Consistent marginals for the spin-1 XXZ bond-alternating chain with a staggered field along x

Each cell n ∈ ℤ has spins aₙ and bₙ of length 1 (ħ = 1), and

H = Σₙ [aˣₙbˣₙ + aʸₙbʸₙ − 0.5 (aᶻₙbᶻₙ + bˣₙ) + 2 (bˣₙaˣₙ₊₁ + bʸₙaʸₙ₊₁) − bᶻₙaᶻₙ₊₁ + 0.5 aˣₙ].

Bound the ground-state energy per cell, e, by requiring a cluster's density matrix to look translation invariant.

Gaps and percentages come from the printed, rounded numbers, unless stated otherwise.

On the consecutive sites a₁, b₁, a₂, sharing each term equally among its copies gives

K = aˣ₁bˣ₁ + aʸ₁bʸ₁ − (1/2) (aᶻ₁bᶻ₁ + bˣ₁) + 2 (bˣ₁aˣ₂ + bʸ₁aʸ₂) − bᶻ₁aᶻ₂ + (1/4) (aˣ₁ + aˣ₂),

whose translates add up to H. The lowest of the 27 levels of K is −4.13421. So e ≥ −4.13421 (bounds are verified and rounded outwards). Averaged over translations, the true state has the same reduced density matrix (marginal) on a₁ and a₂, and minimizing ⟨K⟩ under that condition raises the bound to −4.12503. To see what matters, each row below requires one more operator to have the same mean on all its copies in the cluster. Each was picked for its gain and simplicity, from up to 13 tried at that step.

operator | copies' means in the previous optimal density matrix | e ≥ | part of the full gain so far
aˣₙ | −0.967, −0.936 | −4.12717 | 77%
(aᶻₙ)² | 0.439, 0.468 | −4.12503 | 100%

The multipliers of these conditions add terms that cancel between translates. Rounded, they give the certificate

K′ = aˣ₁bˣ₁ + aʸ₁bʸ₁ − 0.5 aᶻ₁bᶻ₁ + 2 (bˣ₁aˣ₂ + bʸ₁aʸ₂) − bᶻ₁aᶻ₂ − 0.4 aˣ₁ + 0.9 aˣ₂ − 0.5 bˣ₁ − 0.1 (aᶻ₁)² + 0.1 (aᶻ₂)².

The lowest of the 27 levels of K′ is −4.12545. So e ≥ −4.12545. The last row's −4.12503 uses the multipliers before rounding, in a separate certificate.

On a₁…b₂, equal shares give −4.1271, and equal marginals on a₁b₁ and a₂b₂ give −4.0974.

operator | copies' means in the previous optimal density matrix | e ≥ | part of the full gain so far | lost if only this row is dropped (from unrounded values)
(aˣₙ)² | 0.986, 0.946 | −4.1100 | 58% | 0.8%
bˣₙ | 0.940, 0.984 | −4.0994 | 93% | 36%
aˣₙ | −0.961, −0.954 | −4.0980 | 98% | 5%
(bᶻₙ)² | 0.475, 0.452 | −4.0975 | 99.7% | 2%

Rounded, the multipliers of these conditions give

K″ = 0.5 (aˣ₁bˣ₁ + aʸ₁bʸ₁) + 0.5 (aˣ₂bˣ₂ + aʸ₂bʸ₂) − 0.25 aᶻ₁bᶻ₁ − 0.25 aᶻ₂bᶻ₂ + 2 (bˣ₁aˣ₂ + bʸ₁aʸ₂) − bᶻ₁aᶻ₂ + 0.5 aˣ₂ − 0.75 bˣ₁ + 0.25 bˣ₂ + 0.25 (aˣ₁)² − 0.25 (aˣ₂)².

The multiplier of (bᶻₙ)² rounds to zero. The lowest of the 81 levels of K″ is −4.09865. So e ≥ −4.0987. The last row's −4.0975 uses the multipliers before rounding, and the full −4.0974 uses all the conditions, in separate certificates.

Matrix-product states of bond dimension χ give e ≤ −4.0819 (χ = 2) and −4.0833 (χ = 4 to 32). The best product state found has −4.0000, so the correlation energy is about 0.0833. The table's three lower bounds impose no condition, equal means for the terms of H, and equal marginals. The gap from the third to −4.0833 is given relative to the correlation energy.

best cluster tried of each length | states | no condition | terms of H | marginals | gap | time
a₁b₁a₂ | 27 | −4.13421 | −4.12717 | −4.12503 | 50% | 0.01 s
a₁…b₂ | 81 | −4.1271 | −4.099 | −4.0974 | 17% | 0.05 s
a₁…a₃ | 243 | −4.107 | −4.0907 | −4.0879 | 5.5% | 0.9 s

Hence −4.0879 ≤ e ≤ −4.0833. The lower bound comes from the marginals on a₁…a₃, by a separate certificate that is not printed. On a₁…a₃, operators outside H close 38% of the gap left at −4.0907.

uncertified mean | optimum on 3 spins | on 5 | trial state
aˣₙbˣₙ + aʸₙbʸₙ | −1.128 | −1.045 | −1.035
aᶻₙbᶻₙ | −0.134 | −0.061 | −0.056
bˣₙaˣₙ₊₁ + bʸₙaʸₙ₊₁ | −1.128 | −1.114 | −1.112
bᶻₙaᶻₙ₊₁ | −0.134 | −0.119 | −0.118
aˣₙ | −0.951 | −0.966 | −0.971
bˣₙ | 0.936 | 0.965 | 0.971
(aᶻₙ)² | 0.462 | 0.475 | 0.476

The optimum has entropy under 0.01 bits on a₁b₁a₂ but 0.25 on a₁, a drop that no translation-invariant state can have. On a₁…a₃ the drop is 0.14 bits.

With coefficient g on O = −aˣₙ + bˣₙ, equal marginals within a₁…a₃ and freshly optimized trial states with χ ≤ 16 give:

g | e ≥ | e ≤ | product state | gap | ⟨O⟩ at the optimum | in the trial state
−0.25 | −3.6115 | −3.6018 | −3.5000 | 9.5% | 1.868 | 1.904
−0.5 | −4.0879 | −4.0833 | −4.0000 | 5.5% | 1.931 | 1.942
−0.75 | −4.5740 | −4.5714 | −4.5000 | 3.6% | 1.955 | 1.960
−1 | −5.0644 | −5.0627 | −5.0000 | 2.7% | 1.967 | 1.970
−1.5 | −6.05171 | −6.05094 | −6.00000 | 1.5% | 1.980 | 1.981